Sharing out the kinetic energy in H₇⁶⁺ as a piece of the simple cubic lattice

Nuclei 1–7, each of charge 1, are fixed at (0,1,0), (0,1,1), (1,0,0), (1,0,1), (1,1,0), (1,1,1) and (1,1,2), in units of 1.2. An electron in ℝ³, at distances r₁, …, r₇ from them, has H = −½Δ − 1/r₁ − … − 1/r₇ in atomic units. How well do fragments of fewer than 7 nuclei bound its ground energy E from below?

Bounds are rounded outwards (lower ones down, upper ones up). Gaps, and the percentages of them closed, come from the printed bounds.

The point group Cs makes the sites within {1,3} and {2,4} equivalent. The distances are
site | to 1 | to 2 | to 3 | to 4 | to 5 | to 6 | to 7
1 | 0 | 1.2 | 1.70 | 2.08 | 1.2 | 1.70 | 2.68
2 | 1.2 | 0 | 2.08 | 1.70 | 1.70 | 1.2 | 1.70
5 | 1.2 | 1.70 | 1.2 | 1.70 | 0 | 1.2 | 2.4
6 | 1.70 | 1.2 | 1.70 | 1.2 | 1.2 | 0 | 1.2
7 | 2.68 | 1.70 | 2.68 | 1.70 | 2.4 | 1.2 | 0

If H is an average of Hamiltonians with charges on fewer sites, E is at least the average of their ground energies, since H's ground state is a trial state for each of these fragments. If each fragment's weight is shared among its images under Cs, it's enough to match the total charges 2 on {1,3}, 2 on {2,4}, 1 on {5}, 1 on {6} and 1 on {7}. Single atoms do best with charge 7 each and the weights 2/7, 2/7, 1/7, 1/7 and 1/7, which gives E ≥ −24.5. For more sites, a search with linear programs picks weights, and charges in steps of 0.5. Beyond pairs it skips some sets of sites, favouring the most spread out. Pairs are certified in spheroidal coordinates, larger fragments by Birman–Schwinger.

With nearest-neighbour pairs:
−½Δ − 3/r₁ − 4/r₂ (sites 1.2 apart) ≥ −10.58, weight 5/12
−½Δ − 3/r₁ − 4/r₅ (sites 1.2 apart) ≥ −10.58, weight 1/4
−½Δ − 4/r₂ − 3/r₆ (sites 1.2 apart) ≥ −10.58, weight 1/12
−½Δ − 3/r₆ − 4/r₇ (sites 1.2 apart) ≥ −10.58, weight 1/4
The charges add up: (5/12)(3) + (1/4)(3) = 2 on {1,3}; (5/12)(4) + (1/12)(4) = 2 on {2,4}; (1/4)(4) = 1 on {5}; (1/12)(3) + (1/4)(3) = 1 on {6}; (1/4)(4) = 1 on {7}. So E ≥ −(5/12)(10.58) − (1/4)(10.58) − (1/12)(10.58) − (1/4)(10.58) ≥ −10.58.

With all pairs:
−½Δ − 3.5/r₁ − 3.5/r₄ (sites 2.08 apart) ≥ −7.87, weight 2/7
−½Δ − 3.5/r₁ − 3.5/r₆ (sites 1.70 apart) ≥ −8.35, weight 2/7
−½Δ − 3.5/r₂ − 3.5/r₄ (sites 1.70 apart) ≥ −8.35, weight 1/7
−½Δ − 3.5/r₅ − 3.5/r₇ (sites 2.4 apart) ≥ −7.61, weight 2/7
The charges add up: (2/7)(3.5) + (2/7)(3.5) = 2 on {1,3}; (2/7)(3.5) + (1/7)(7) = 2 on {2,4}; (2/7)(3.5) = 1 on {5}; (2/7)(3.5) = 1 on {6}; (2/7)(3.5) = 1 on {7}. So E ≥ −(2/7)(7.87) − (2/7)(8.35) − (1/7)(8.35) − (2/7)(7.61) ≥ −8.01.

With triples:
−½Δ − 2.5/r₁ − 2.5/r₃ − 2.5/r₆ (sites 1.70, 1.70, 1.70 apart) ≥ −6.61, weight 58/265
−½Δ − 2.5/r₁ − 2/r₄ − 2/r₆ (sites 2.08, 1.70, 1.2 apart) ≥ −5.64, weight 12/53
−½Δ − 2/r₁ − 2/r₄ − 2/r₇ (sites 2.08, 2.68, 1.70 apart) ≥ −4.37, weight 5/53
−½Δ − 2.5/r₁ − 2.5/r₄ − 2.5/r₇ ≥ −6.01, weight 16/265
−½Δ − 2.5/r₂ − 2.5/r₄ − 2.5/r₅ (sites 1.70, 1.70, 1.70 apart) ≥ −6.61, weight 36/265
−½Δ − 2/r₂ − 2.5/r₅ − 2.5/r₇ (sites 1.70, 1.70, 2.4 apart) ≥ −5.63, weight 14/53
The charges add up: (58/265)(5) + (12/53)(2.5) + (5/53)(2) + (16/265)(2.5) = 2 on {1,3}; (12/53)(2) + (5/53)(2) + (16/265)(2.5) + (36/265)(5) + (14/53)(2) = 2 on {2,4}; (36/265)(2.5) + (14/53)(2.5) = 1 on {5}; (58/265)(2.5) + (12/53)(2) = 1 on {6}; (5/53)(2) + (16/265)(2.5) + (14/53)(2.5) = 1 on {7}. So E ≥ −(58/265)(6.61) − (12/53)(5.64) − (5/53)(4.37) − (16/265)(6.01) − (36/265)(6.61) − (14/53)(5.63) ≥ −5.89.

With quadruples:
−½Δ − 2/r₁ − 2/r₃ − 2/r₆ − 1/r₇ (sites 1.70, 1.70, 2.68, 1.70, 2.68, 1.2 apart) ≥ −5.45, weight 1/2
−½Δ − 2/r₂ − 2/r₄ − 2/r₅ − 1/r₇ (sites 1.70, 1.70, 1.70, 1.70, 1.70, 2.4 apart) ≥ −5.48, weight 1/2
The charges add up: (1/2)(4) = 2 on {1,3}; (1/2)(4) = 2 on {2,4}; (1/2)(2) = 1 on {5}; (1/2)(2) = 1 on {6}; (1/2)(1) + (1/2)(1) = 1 on {7}. So E ≥ −(1/2)(5.45) − (1/2)(5.48) ≥ −5.47.

All 7 nuclei together, with 9 Sturmian shells each, give −5.0892 ≤ E ≤ −5.0809 in 1.3 s. Gaps are measured from −5.0809.
fragments | site sets tried | lower | gap/(−E) | previous gap closed | added time
atoms | 5 | −24.5 | 382% | – | –
nearest-neighbour pairs | 5 | −10.58 | 108% | 72% | 0.4 s
all pairs | 13 | −8.01 | 58% | 47% | 0.4 s
triples | 11 | −5.89 | 16% | 72% | 10 s
quadruples | 9 | −5.47 | 7.7% | 52% | 14 s

By weight, the chosen pairs are 2.01 apart, against 1.67 over all 21 pairs. Searching again without one pair and its equivalents takes −8.01 to −8.26 for {1,6}, −8.11 for {2,4}, −8.10 for {1,4} and −8.10 for {5,7}. The pair bound lets each fragment choose its own state, with these uncertified moments:
state | ⟨−½Δ⟩ | ⟨1/r⟩ at 1,3 | ⟨1/r⟩ at 2,4 | ⟨1/r⟩ at 5 | ⟨1/r⟩ at 6 | ⟨1/r⟩ at 7
{1,4}, charges 3.5, 3.5 | 5.87 | 1.96 | 1.96 | – | – | –
{1,6}, charges 3.5, 3.5 | 5.61 | 1.99 | – | – | 1.99 | –
{2,4}, charges 3.5, 3.5 | 5.61 | – | 1.99 | – | – | –
{5,7}, charges 3.5, 3.5 | 6.00 | – | – | 1.94 | – | 1.94
all 7 | 1.2 | 0.802 | 0.909 | 0.996 | 1.20 | 0.618
On average they pay 5.80 of kinetic energy for 13.8 of attraction, where the real state pays 1.2 for 6.3.

The nuclei repel by at least 13.50, so the −10.58 from nearest-neighbour pairs, unlike the atoms' bound, puts this geometry above −0.5, the energy of hydrogen and 6 distant bare nuclei.